Certified correlations of a spin-(½, ½, 1, ½) Heisenberg strip with four sites, one square and one pentagon per cell

Each cell n ∈ ℤ has spins aₙ, bₙ, cₙ and dₙ of lengths ½, ½, 1 and ½ (ħ = 1), and

H = Σₙ [aₙ·cₙ + cₙ·bₙ₊₁ + aₙ·dₙ + dₙ·bₙ₊₁ + bₙ·aₙ₊₁ + cₙ·cₙ₊₁].

Bound the mean of O = cₙ·cₙ₊₁, averaged over n, in every ground state, and then other correlations.

Bounds, including those on probabilities, are rounded outwards (lower ones down, upper ones up), sometimes with a tiny safety margin. Widths and probabilities come from the printed bounds.

The spectrum of O runs from −2 to 1. A matrix-product state of bond dimension χ = 48 has energy at most U = −3.3488 per cell. A ground state of H is a trial state for H + tΣₙO, so if that operator's energy is at least L(t), then t⟨O⟩ ≥ L(t) − U.

For t = −1, that operator is the sum of the translates of

K = a₂·c₂ + c₁·b₂ + a₂·d₂ + d₁·b₂ + b₁·a₂.

The cluster also holds a₁, which this operator leaves free but the sectors count. The lowest sectors of K begin at −2.750 for total spin 0, −2.750 for 1, −2.75 for 2 and −2.75 for 3. So ⟨O⟩ ≤ (−2.751 + 3.3488)/(−1) ≤ −0.597.

Averaged over translations, any state's density matrix on the consecutive sites c₁, d₁, a₂, b₂, c₂, d₂, a₃, b₃, c₃ (written c₁…c₃) has equal marginals on its first and last five spins. Minimizing the energy over all such matrices, at round values of t picked with hindsight from the optimization below, gives:

t | L(t) | ⟨O⟩
−1 | −2.747 | ≤ −0.601
−0.5 | −3.009 | ≤ −0.679
−0.2 | −3.3016 | ≤ −0.236
1 | −4.811 | ≥ −1.463
2 | −6.255 | ≥ −1.454
5 | −10.703 | ≥ −1.471

With t optimized for each side, and shown rounded, the interval closes as follows. A longer cluster gave a lower L(0) and is left out. Each row rests on separate certificates, which are not printed. At infinite t, H drops out, which leaves a bound on O alone, such as an end of its spectrum. Widths are fractions of the operator's spectral range.

best cluster tried of each length, by L(0) | L(0) | best t (lower, upper) | ⟨O⟩ | width | time
a₁…c₂ | −3.967 | ∞, −0.866 | −2 to −0.371 | 54% | 0.2 s
a₁…d₂ | −3.835 | ∞, −0.77525 | −2 to −0.674 | 44% | 0.3 s
c₁…c₃ | −3.522 | 1.56, −0.67 | −1.451 to −0.710 | 25% | 0.7 s

Without any U, c₁…c₃ allows −1.501 to 1; with U = −2.24999 (χ = 1), −1.501 to 0.431; with U = −2.722 (χ = 2), −1.501 to 0.025; with U = −3.131 (χ = 4), −1.500 to −0.424; with U = −3.285 (χ = 8), −1.482 to −0.620.

The same method bounds other means. The last two columns, from the density matrix that gives L(0) and from the trial state, are uncertified.

operator | spectral range | proved on c₁…c₃ | width | at L(0) | trial state
aₙ·cₙ | 1.5 | −0.914 to −0.104 | 54% | −0.606 | −0.671
cₙ·bₙ₊₁ | 1.5 | −0.904 to −0.155 | 50% | −0.624 | −0.670
aₙ·dₙ | 1 | −0.718 to −0.217 | 50% | −0.525 | −0.475
dₙ·bₙ₊₁ | 1 | −0.665 to −0.107 | 56% | −0.433 | −0.475
bₙ·aₙ₊₁ | 1 | −0.616 to 0.193 | 81% | −0.193 | −0.025
cₙ·cₙ₊₁ | 3 | −1.451 to −0.710 | 25% | −1.141 | −1.032
aₙ·bₙ | 1 | −0.309 to 0.114 | 42% | −0.065 | −0.100
bₙ·cₙ | 1.5 | −0.105 to 0.468 | 38% | 0.244 | 0.281
cₙ·dₙ | 1.5 | 0.014 to 0.5 | 32% | 0.360 | 0.412

These averages over n have consequences. The spins aₙ and cₙ add up to ½ with mean probability 40.2 to 94.3%. The spins cₙ and bₙ₊₁ add up to ½ with mean probability 43.6 to 93.6%. The signs of ⟨bₙ·aₙ₊₁⟩, ⟨aₙ·bₙ⟩ and ⟨bₙ·cₙ⟩ stay open.